Lowest energy at 8 flux quanta per cell in a square lattice with plane group p4

A spinless charge in the infinite plane has H = (−i∇ − A)² + V, with

V = 0.4 C₁ + 0.2 C₂ − 0.2 C₃
C₁ = cos x + cos y
C₂ = cos 2x + cos 2y
C₃ = cos(2x + y) + cos(x − 2y)

Lengths are in units of a/2π and energies of (2πħ/a)²/2m, for a square of side a. Reciprocal vectors G = (h, j) have integer entries, and |G|² = h² + j². The field B = curl A is uniform, and B times the cell's area is 2π × 8. Bound the bottom E₀ of the spectrum.

Bounds are rounded outwards (lower ones down, upper ones up) unless marked ≈, and the factors exp(−X/2) and √(1 − exp(−X)) below are rounded up. Percentages come from the printed numbers.

The cell's area is 4π², so B ≈ 1.2732395, and without V the Landau levels are (2n + 1)B. Term by term V ≥ −(0.4×2 + 0.2×2 + 0.2×2) = −1.6, and subdividing the cell proves V ≥ v = −0.829. Hence E₀ ≥ B + v ≥ 0.444. By the diamagnetic inequality, E₀ is also at least its value with no field, which plane waves put above −0.151. To mix the two, let K = (−i∇ − A)² ≥ B and write H = 0.9K + (0.1K + V). The bracket is at least the bottom of −0.1∇² + V, which plane waves put above −0.446. So E₀ ≥ 0.9B − 0.446 ≥ 0.699, better than either.

Let P project on the lowest Landau level. It turns a wave exp(iG·r) into exp(−X/2) times a unitary, with X = |G|²/2B. These are the waves of V and V²:

wave | G² | sum of coefficients' sizes ≤ | X | exp(−X/2) ≤
C₁ | 1 | 2 | 0.3927 | 0.822
C₂ | 4 | 2 | 1.571 | 0.456
C₃ | 5 | 2 | 1.963 | 0.375
C₄ = cos x cos y | 2 | 1 | 0.785 | 0.676
C₅ = cos(2x − y) + cos(x + 2y) | 5 | 2 | 1.963 | 0.375
C₆ = cos 2x cos 2y | 8 | 1 | 3.142 | 0.208
C₇ = cos 3x + cos 3y | 9 | 2 | 3.534 | 0.171
C₈ = cos(3x + y) + cos(x − 3y) | 10 | 2 | 3.93 | 0.141
C₉ = cos(3x − y) + cos(x + 3y) | 10 | 2 | 3.93 | 0.141
C₁₀ = cos(3x − 2y) + cos(2x + 3y) | 13 | 2 | 5.11 | 0.078
C₁₁ = cos 4x + cos 4y | 16 | 2 | 6.28 | 0.044
C₁₂ = cos(4x + y) + cos(x − 4y) | 17 | 2 | 6.68 | 0.036
C₁₃ = cos(4x + 2y) + cos(2x − 4y) | 20 | 2 | 7.85 | 0.020

So ‖PVP‖ ≤ 0.8×0.822 + 0.4×0.456 + 0.4×0.375 = 0.99. Each wave leaks out of the level with amplitude √(1 − exp(−X)), so the squared coupling to higher levels is at most (0.8×0.57 + 0.4×0.891 + 0.4×0.928)² ≤ 1.401. It's also at most ‖PV²P‖, and
V² = 0.24 + 0.04 C₁ + 0.08 C₃ + 0.16 C₄ + 0.04 C₅ − 0.08 C₆ + 0.08 C₇ − 0.08 C₈ + 0.04 C₉ − 0.04 C₁₀ + 0.02 C₁₁ − 0.04 C₁₂ + 0.02 C₁₃
makes that at most 0.24 + 0.08×0.822 + 0.16×0.375 + 0.16×0.676 + 0.08×0.375 + 0.08×0.208 + 0.16×0.171 + 0.16×0.141 + 0.08×0.141 + 0.08×0.078 + 0.04×0.044 + 0.08×0.036 + 0.04×0.02 ≤ 0.594. The two blocks of H are at least B − 0.99 ≥ 0.2832 and 3B + v ≥ 2.9907. The 2×2 matrix with that diagonal and squared coupling 0.594 gives E₀ ≥ 0.079, which is no improvement. From above, the level's Gaussian state damps each wave by exp(−X). Centred at (5/6, 1)π, where C₁ ≈ −1.866, C₂ ≈ 1.500 and C₃ ≈ −1.366, it gives E₀ ≤ 0.870.

The unitaries for (1, 0) and (0, 1) commute up to exp(±2πi × 1/8), so they reduce to 8×8 clock and shift matrices, times phases exp(iθ₁) and exp(iθ₂). Now let P keep N levels. At each θ, Ritz's method gives an upper bound. Any E < (2N + 1)B + v is a lower one if no eigenvalue falls below it on subtracting [PV²P − (PVP)²]/[(2N + 1)B + v − E] (Schur). The best state's energy is stationary in θ, so a grid of half-spacing δ misses it by at most ½Σ|V(G)|(|h| + |j|)²δ² ≈ 3.00δ², an allowance that the lower bounds include.

N | (2N + 1)B + v | E₀ ≥ | E₀ ≤ | width/(B − E₀) | allowance for θ | time
1 | 2.99 | 0.796 | 0.837 | 9.0% | 0.00016 | 2.2 s
2 | 5.54 | 0.8136 | 0.8235 | 2.2% | 0.00016 | 3.0 s
4 | 10.63 | 0.8169 | 0.8185 | 0.35% | 1.8×10⁻⁵ | 8.0 s
8 | 20.82 | 0.817112 | 0.817136 | 0.0053% | 1.8×10⁻⁵ | 22 s

So 0.817112 ≤ E₀ ≤ 0.817136, and the lattice lowers the energy by between 0.456103 and 0.456128. The lowest level's upper bound alone finds 96% of the proved 0.456103. At other fields:

flux quanta | B | E₀ | B − E₀
0 | 0 | [−0.151, −0.150] | [0.150, 0.151]
4 | 0.6366 | [0.256, 0.258] | [0.378, 0.381]
8 | 1.2732395 | [0.817112, 0.817136] | [0.456103, 0.456128]
16 | 2.5465 | [1.993, 1.995] | [0.551, 0.554]